Effective mass along ∇x from the ground state's density, in a simple cubic lattice with space group Pm3̄m

In the infinite continuum, H = −∇² + (∇²√ρ)/√ρ has ground state √ρ, where

ρ = 1 − 0.35 C₁ + 0.8 C₂ + 0.25 C₃
C₁ = cos x + cos y + cos z
C₂ = cos x cos y cos z
C₃ = cos 2x + cos 2y + cos 2z

For small k along ∇x the lowest band is φ|k|². Bound φ = m/m*, which is also a mean-field condensate's superfluid fraction at this density.

Bounds are rounded outwards (lower ones down, upper ones up). Percentages come from the printed numbers.

For periodic u, the state √ρ exp(iκ(x + u)) has energy κ²J, where J = ⟨ρ|∇(x + u)|²⟩ is a mean over the cell. The best u is exact to order κ², so φ = min J. Subdividing the cell proves 0.09 ≤ ρ ≤ 2.91, so φ ≥ 0.09. By Cauchy–Schwarz, any conserved current also gives a lower bound. A uniform one gives φ ≥ 1/⟨1/ρ⟩ ≥ 0.65, and straight streamlines (Leggett) the mean of each line's harmonic mean, φ ≥ 0.85. At fixed x, ρ averages to 1 − 0.35 cos x + 0.25 cos 2x, so the best u(x) gives the harmonic mean of that, φ ≤ 0.93.

Any u has a residual r = ∇·ρ∇(x + u), and correcting it would lower J by exactly ⟨r (−∇·ρ∇)⁻¹ r⟩. Replacing ρ there by its extremes puts the minimum between J − R/0.09 and J − R/2.91, where R = ⟨r (−∇²)⁻¹ r⟩. These 14 waves are needed, with −∇²f = tf:

wave | t | mean square
f₁ = sin x | 1 | 1/2
f₂ = sin x cos y cos z | 3 | 1/8
f₃ = sin 2x | 4 | 1/2
f₄ = sin x cos y + sin x cos z | 2 | 1/2
f₅ = sin 2x cos y + sin 2x cos z | 5 | 1/2
f₆ = sin x cos 2y + sin x cos 2z | 5 | 1/2
f₇ = sin 2x cos y cos z | 6 | 1/8
f₈ = sin x cos 2y cos z + sin x cos y cos 2z | 6 | 1/4
f₉ = sin 2x cos 2y + sin 2x cos 2z | 8 | 1/2
f₁₀ = sin 3x | 9 | 1/2
f₁₁ = sin 3x cos y cos z | 11 | 1/8
f₁₂ = sin x cos 3y cos z + sin x cos y cos 3z | 11 | 1/4
f₁₃ = sin 2x cos 2y cos 2z | 12 | 1/8
f₁₄ = sin 4x | 16 | 1/2

∇x·∇C₁ = −f₁, ∇x·∇C₂ = −f₂ and ∇x·∇C₃ = −2 f₃. So u = 0 has r = 0.35 f₁ − 0.8 f₂ − 0.5 f₃ and R = 0.35²×(1/2)/1 + 0.8²×(1/8)/3 + 0.5²×(1/2)/4 ≈ 0.11917, giving −0.33 ≤ φ ≤ 0.96, which gains nothing from below. Next vary u in f₁, f₂ and f₃.

−∇·(C₁∇f₁) = f₃ + f₄
−∇·(C₂∇f₁) = f₇
−∇·(C₃∇f₁) = (1/2) f₁ + f₆ + (3/2) f₁₀
−∇·(C₁∇f₂) = f₄ + 2 f₇ + 2 f₈
−∇·(C₂∇f₂) = (1/4) f₃ + (1/2) f₉ + (3/4) f₁₃
−∇·(C₃∇f₂) = (1/2) f₂ + (5/2) f₁₁ + (5/2) f₁₂
−∇·(C₁∇f₃) = f₁ + 4 f₅ + 3 f₁₀
−∇·(C₂∇f₃) = f₂ + 3 f₁₁
−∇·(C₃∇f₃) = 4 f₉ + 4 f₁₄

With coefficients c₁, c₂ and c₃, J = 1 − 0.35 c₁ + 0.2 c₂ + 0.5 c₃ + 0.5625 c₁² − 0.35 c₁c₃ + 0.390625 c₂² + 0.2 c₂c₃ + 2 c₃². Near its minimum, u = 0.28 f₁ − 0.23 f₂ − 0.09 f₃ has J ≈ 0.905 and
r = 0.0035 f₁ − 0.00925 f₂ + 0.004 f₃ + 0.0175 f₄ − 0.126 f₅ − 0.07 f₆ − 0.385 f₇ − 0.161 f₈ + 0.182 f₉ − 0.1995 f₁₀ + 0.35975 f₁₁ + 0.14375 f₁₂ + 0.138 f₁₃ + 0.09 f₁₄.
Then R ≈ 0.0130 (its largest parts being 24% from f₇, 17% from f₁₀ and 16% from f₉), so 0.76 ≤ φ ≤ 0.91. The best u has the symmetry of ∇x·∇ρ, and all such waves up to a cutoff give:

symmetrized waves in u | J ≤ | φ ≥ | φ ≤ | width/(1 − φ) | time
4 with t ≤ 4 | 0.91 | 0.76 | 0.91 | 136% | 4 ms
9 with t ≤ 8 | 0.896 | 0.848 | 0.895 | 43% | 1 ms
22 with t ≤ 14 | 0.8911 | 0.8818 | 0.8908 | 8.2% | 4 ms
49 with t ≤ 26 | 0.8901 | 0.8877 | 0.8900 | 2.1% | 1 ms
111 with t ≤ 49 | 0.88977 | 0.88939 | 0.88976 | 0.34% | 5 ms
246 with t ≤ 85 | 0.889713 | 0.889679 | 0.889712 | 0.030% | 14 ms
551 with t ≤ 149 | 0.8897073 | 0.8897049 | 0.8897072 | 0.0021% | 84 ms

So 1.1239652 ≤ m*/m ≤ 1.1239682. Second order in ρ − 1 gives 1 − 0.11917, which is provably too low, by about 8.0% of 1 − φ.

Changing the modulation gives:

ρ | second order | certified φ
1 − 0.175 C₁ + 0.4 C₂ + 0.125 C₃ | 0.970 | [0.972, 0.973]
1 + 0.175 C₁ − 0.4 C₂ − 0.125 C₃ | 0.970 | [0.962, 0.963]
1 + 0.8 C₂ + 0.25 C₃ | 0.942 | [0.943, 0.944]
1 − 0.35 C₁ + 0.25 C₃ | 0.908 | [0.915, 0.916]